Two-electron density-matrix bounds for triplet VB, (8e, 9o)

The bond length is set to 1.75 Å. H is the Coulomb Hamiltonian of 8 electrons in the 9 natural orbitals of a ³A₂ CASSCF/cc-pVDZ solution, with 10 inner orbitals (6 a₁, 2 b₁, 2 b₂) kept full. This finite model is defined by its integrals in double precision, and its lower bounds say nothing about the continuum.

Orbitals (C2v labels; main atomic weights):
1 (a₁): σ; B 2s 83%, V 4s 9%
2 (b₁), 3 (b₂): π; V 3d 56%, B 2p 43%
4 (a₂): V 3dδ
5 (a₁): σ; V 3d 78%, B 2p 14%
6 (b₁), 7 (b₂): π*; B 2p 55%, V 3d 43%
8 (a₁): σ*; B 2p 83%, V 3d 13%
9 (a₁): σ*; V 4s 53%, B 2s 11%, non-valence 33%

The determinant Φ with occupations |222110000⟩ and unpaired spins up lies at −967.2651 hartree. E is H's lowest triplet eigenvalue, in millihartree (mEh) from there, and −E will be called the correlation energy. How closely does each positivity condition bound E, and what does it forbid?

Energy bounds are rounded outwards (lower ones down, upper ones up). The gaps and percentages that follow come from the printed numbers, and are rounded down where marked ≥.

⟨H⟩ is linear in the one- and two-electron density matrices (the moments), so its minimum under conditions that every state obeys is a lower bound, here certified in interval arithmetic. The minimizing moments are called the optimum. With annihilators a, occupations n = a†a and their total N, ⟨B†B⟩ ≥ 0 for any linear combination B of monomials aa (D), a†a† (Q) or a†a (G). For aaa (T1) or a†aa (T2), the three-electron terms cancel in ⟨B†B + BB†⟩ ≥ 0. With S_z = S = 1, the sum rules are ⟨X(N↑ − 5)⟩ = ⟨X(N↓ − 3)⟩ = ⟨XS₊⟩ = 0 for X = 1 or a†a. They fix 10 ↑↑, 15 ↑↓ and 3 ↓↓ electron pairs, and 6, 24 and 15 hole pairs. The 1,279 distinct moments fill blocks of these sizes.
operators | A₁ | A₂ | B₁ | B₂
D, Q, ΔS_z = 0 | 25 | 16 | 20 | 20
D, Q, ΔS_z = ±1 | 8 | 8 | 10 | 10
G, ΔS_z = 0 | 50 | 32 | 40 | 40
G, ΔS_z = ±1 | 25 | 16 | 20 | 20
T1, ΔS_z = ±1/2 | 80 | 80 | 82 | 82
T1, ΔS_z = ±3/2 | 16 | 24 | 22 | 22
T2, ΔS_z = ±1/2 | 276 | 249 | 264 | 264
T2, ΔS_z = ±3/2 | 80 | 80 | 82 | 82

H couples Φ by V = 251 mEh to a function with occupations |211111100⟩ that lies Δ = 718 above it, so those two alone reach about Δ/2 − √(V² + Δ²/4) = −79. Full CI (1,904 ³A₂ functions) gives a state Ψ with the leading weights |222110000⟩ 0.790, |211111100⟩ 0.031, |202112000⟩ 0.031, |220110200⟩ 0.031, |221110100⟩ 0.019, |212111000⟩ 0.019 and occupations 1.948, 1.833, 1.833, 1.000, 0.972, 0.167, 0.167, 0.055, 0.026. Another triplet lies only about 27 mEh higher, so an optimum may resemble a mixture of states more than Ψ. Ψ proves E ≤ −190.93 and is numerically exact, so a lower bound's gap to that is its own slack. Among cheaper upper bounds, CISD (146 functions) gives −160, CISDT (624 functions) gives −167 and CISDTQ (1,335 functions) gives −188.7, with excitations counted by orbital occupations.

In the ladder, Pauli caps each spin orbital at one electron. An eigenvalue is the least value of a condition's mean square over B with coefficients of norm 1, and the last column has those below −10⁻⁵ of the next two conditions, at each optimum.
conditions | E ≥ | gap | gap over −E | seconds | eigenvalues
D | −3891 | 3700.07 | 1938% | 1.4 | Q −3.0, G −13
D+Pauli | −3200 | 3009.07 | 1576% | 1.6 | Q −1.0, G −5.0
DQ | −2083 | 1892.07 | 991% | 1.3 | G −2.3, T1 −0.43
DG | −234.4 | 43.47 | 23% | 1.7 | Q −0.090, T1 −0.093
DQG | −223.6 | 32.67 | 17% | 1.8 | T1 −0.031, T2 −0.040
DQG+T1 | −210.03 | 19.10 | 10% | 3.7 | T2 −0.019
DQG+T2 | −194.32 | 3.39 | 1.8% | 29 | T1 −0.00011
DQG+T1+T2 | −194.32 | 3.39 | 1.8% | 32 | –

D alone lets orbital 5 [σ] hold 3.37 electrons, and Pauli closes 19% of the D gap.

The D+Pauli optimum violates Q, for example on orbitals 2 [π] and 5 [σ]. For B = a†₂↑a†₅↑, B†B = (1−n₂↑)(1−n₅↑) = 1 − n₂↑ − n₅↑ + n₂↑n₅↑ has the mean 0.010 in Ψ, but −0.539 in that optimum. In all, Q closes 37% of the D+Pauli gap. Imposing this inequality alone gains next to nothing. All of Q on these 2 orbitals gains next to nothing.

The DQ optimum violates G, for example on orbitals 2, 3 [π] and 6, 7 [π*]. Take B₁ = a†₇↑a₆↓ and B₂ = a†₃↑a₂↓.
rounded mean of | Ψ | DQ
B₁†B₁ = n₆↓(1−n₇↑) = n₆↓ − n₆↓n₇↑ | 0.052 | 0.036
B₂†B₂ = n₂↓(1−n₃↑) = n₂↓ − n₂↓n₃↑ | 0.051 | −0.028
B₁†B₂ = a†₆↓a₇↑a†₃↑a₂↓ = a†₃↑a†₆↓a₇↑a₂↓ | −0.020 | 0.926
The last column's −0.028 for B₂ is already impossible, and the cross term makes it worse. For B = B₁ − B₂, ⟨B†B⟩ = 0.036 − 0.028 − 2×0.926 = −1.844, against 0.143 in Ψ. In all, G closes 98% of the DQ gap. Imposing this 2×2 block alone gives E ≥ −2079, or 0.2% of the gain from G. All of G on these 4 orbitals gives E ≥ −2037, or 2.5% of that gain.

The DG optimum violates Q, for example on orbitals 1 [σ], 2 [π] and 6 [π*]. Take B₁ = a†₆↑a†₆↓, B₂ = a†₂↑a†₂↓ and B₃ = a†₁↑a†₁↓.
rounded mean of | Ψ | DG
B₁†B₁ = (1−n₆↑)(1−n₆↓) = 1 − n₆↑ − n₆↓ + n₆↑n₆↓ | 0.878 | 0.873
B₂†B₂ = (1−n₂↑)(1−n₂↓) = 1 − n₂↑ − n₂↓ + n₂↑n₂↓ | 0.045 | 0.048
B₃†B₃ = (1−n₁↑)(1−n₁↓) = 1 − n₁↑ − n₁↓ + n₁↑n₁↓ | 0.014 | 0.034
B₁†B₂ = a₆↓a₆↑a†₂↑a†₂↓ = a†₂↑a†₂↓a₆↓a₆↑ | −0.186 | −0.196
B₁†B₃ = a₆↓a₆↑a†₁↑a†₁↓ = a†₁↑a†₁↓a₆↓a₆↑ | −0.033 | −0.109
B₂†B₃ = a₂↓a₂↑a†₁↑a†₁↓ = a†₁↑a†₁↓a₂↓a₂↑ | 0.010 | −0.006
For B = B₁ + 3B₂ + 2B₃, the last column gives ⟨B†B⟩ = 0.873 + 9×0.048 + 4×0.034 − 6×0.196 − 4×0.109 − 12×0.006 = −0.243, against 0.211 in Ψ. In all, Q closes 25% of the DG gap. Imposing this 3×3 block alone gives E ≥ −234.2, or 1.9% of the gain from Q. All of Q on these 3 orbitals gives E ≥ −233.9, or 4.6% of that gain.

The DQG optimum violates T1, for example on orbitals 3 [π] and 7 [π*]. For B = a₇↑a₃↓a₃↑ (braces are anticommutators), {B†, B} = n₃↑n₃↓n₇↑ + (1−n₃↑)(1−n₃↓)(1−n₇↑) = 1 − n₃↑ − n₃↓ − n₇↑ + n₃↑n₃↓ + n₃↑n₇↑ + n₃↓n₇↑ has the mean 0.004 in Ψ, but −0.014 in that optimum. In all, T1 closes 42% of the DQG gap. Imposing this inequality alone gains next to nothing. All of T1 on these 2 orbitals gains next to nothing.

The DQG optimum violates T2, for example on orbitals 2, 3 [π] and 6, 7 [π*]. Take B₁ = a†₂↑a₃↓a₃↑ and B₂ = a†₆↑a₇↑a₃↓.
rounded mean of | Ψ | DQG
{B₁†, B₁} = (1−n₂↑)n₃↑n₃↓ + n₂↑(1−n₃↑)(1−n₃↓) = n₂↑ − n₂↑n₃↑ − n₂↑n₃↓ + n₃↑n₃↓ | 0.083 | 0.099
{B₂†, B₂} = n₃↓(1−n₆↑)n₇↑ + (1−n₃↓)n₆↑(1−n₇↑) | 0.039 | 0.033
{B₁†, B₂} = −[n₃↓ + (1−n₃↓)]a†₃↑a†₆↑a₇↑a₂↑ = −a†₃↑a†₆↑a₇↑a₂↑ | 0.052 | 0.071
In the last column the cross term's size exceeds the Cauchy–Schwarz limit √(0.099×0.033) = 0.057. For B = B₁ − 2B₂, ⟨B†B + BB†⟩ = 0.099 + 4×0.033 − 4×0.071 = −0.053, against 0.031 in Ψ. In all, T2 closes 90% of the DQG gap. Imposing this 2×2 block alone gains next to nothing. All of T2 on these 4 orbitals gives E ≥ −222.7, or 3.1% of the gain from T2.

The DQG+T1 optimum violates T2, for example on orbitals 1, 5 [σ] and 9 [σ*]. Take B₁ = a†₅↓a₉↑a₅↑, B₂ = a†₉↓a₉↑a₁↑ and B₃ = a†₁↓a₅↑a₁↑.
rounded mean of | Ψ | DQG+T1
{B₁†, B₁} = n₅↑(1−n₅↓)n₉↑ + (1−n₅↑)n₅↓(1−n₉↑) = n₅↓ − n₅↑n₅↓ + n₅↑n₉↑ − n₅↓n₉↑ | 0.0121 | 0.0152
{B₂†, B₂} = n₁↑n₉↑(1−n₉↓) + (1−n₁↑)(1−n₉↑)n₉↓ | 0.0093 | 0.0138
{B₃†, B₃} = n₁↑(1−n₁↓)n₅↑ + (1−n₁↑)n₁↓(1−n₅↑) | 0.0114 | 0.0010
{B₁†, B₂} = −[n₉↑ + (1−n₉↑)]a†₅↑a†₉↓a₅↓a₁↑ = −a†₅↑a†₉↓a₅↓a₁↑ | 0.0024 | 0.0038
{B₁†, B₃} = −[n₅↑ + (1−n₅↑)]a†₁↓a†₉↑a₅↓a₁↑ = −a†₁↓a†₉↑a₅↓a₁↑ | −0.0039 | −0.0053
{B₂†, B₃} = [n₁↑ + (1−n₁↑)]a†₁↓a†₉↑a₉↓a₅↑ = a†₁↓a†₉↑a₉↓a₅↑ | 0.0039 | 0.0045
For B = B₁ − B₂ + 2B₃, the last column gives ⟨B†B + BB†⟩ = 0.0152 + 0.0138 + 4×0.0010 − 2×0.0038 − 4×0.0053 − 4×0.0045 = −0.0138, against 0.0310 in Ψ. In all, T2 closes 82% of the DQG+T1 gap. Imposing this 3×3 block alone gives E ≥ −210.00, or 0.2% of the gain from T2. All of T2 on these 3 orbitals gives E ≥ −209.92, or 0.7% of that gain.

The optima's moments, here and above, are uncertified. In this selection, n with no arrow counts both spins, and S is an orbital's spin.
rounded mean of | Ψ | DQG+T1+T2 | DQG+T1 | DQG | DQ
n₁ | 1.948 | 1.944 | 1.928 | 1.903 | 1.000
n₂, n₃ | 1.833 | 1.821 | 1.756 | 1.710 | 1.015
n₄ | 1.000 | 1.000 | 0.996 | 0.996 | 0.982
n₅ | 0.972 | 0.973 | 1.047 | 1.118 | 0.974
n₆, n₇ | 0.167 | 0.174 | 0.182 | 0.185 | 0.899
n₈ | 0.055 | 0.064 | 0.112 | 0.138 | 0.822
n₉ | 0.026 | 0.028 | 0.042 | 0.056 | 0.394
a†₆↑a†₆↓a₂↓a₂↑ | −0.186 | −0.188 | −0.197 | −0.191 | −0.094
a†₈↑a†₈↓a₁↓a₁↑ | −0.077 | −0.077 | −0.095 | −0.107 | 0.176
a†₉↑a†₉↓a₁↓a₁↑ | −0.037 | −0.039 | −0.049 | −0.053 | −0.050
S₄·S₅ | 0.235 | 0.231 | 0.205 | 0.191 | −0.040
S₂·S₆ | −0.023 | −0.021 | −0.021 | −0.017 | 0.199

So −194.32 ≤ E ≤ −190.93. CISD provably holds at least 160/223.6 ≥ 71.5% of the correlation energy by DQG, and 160/194.32 ≥ 82.3% by DQG+T1+T2.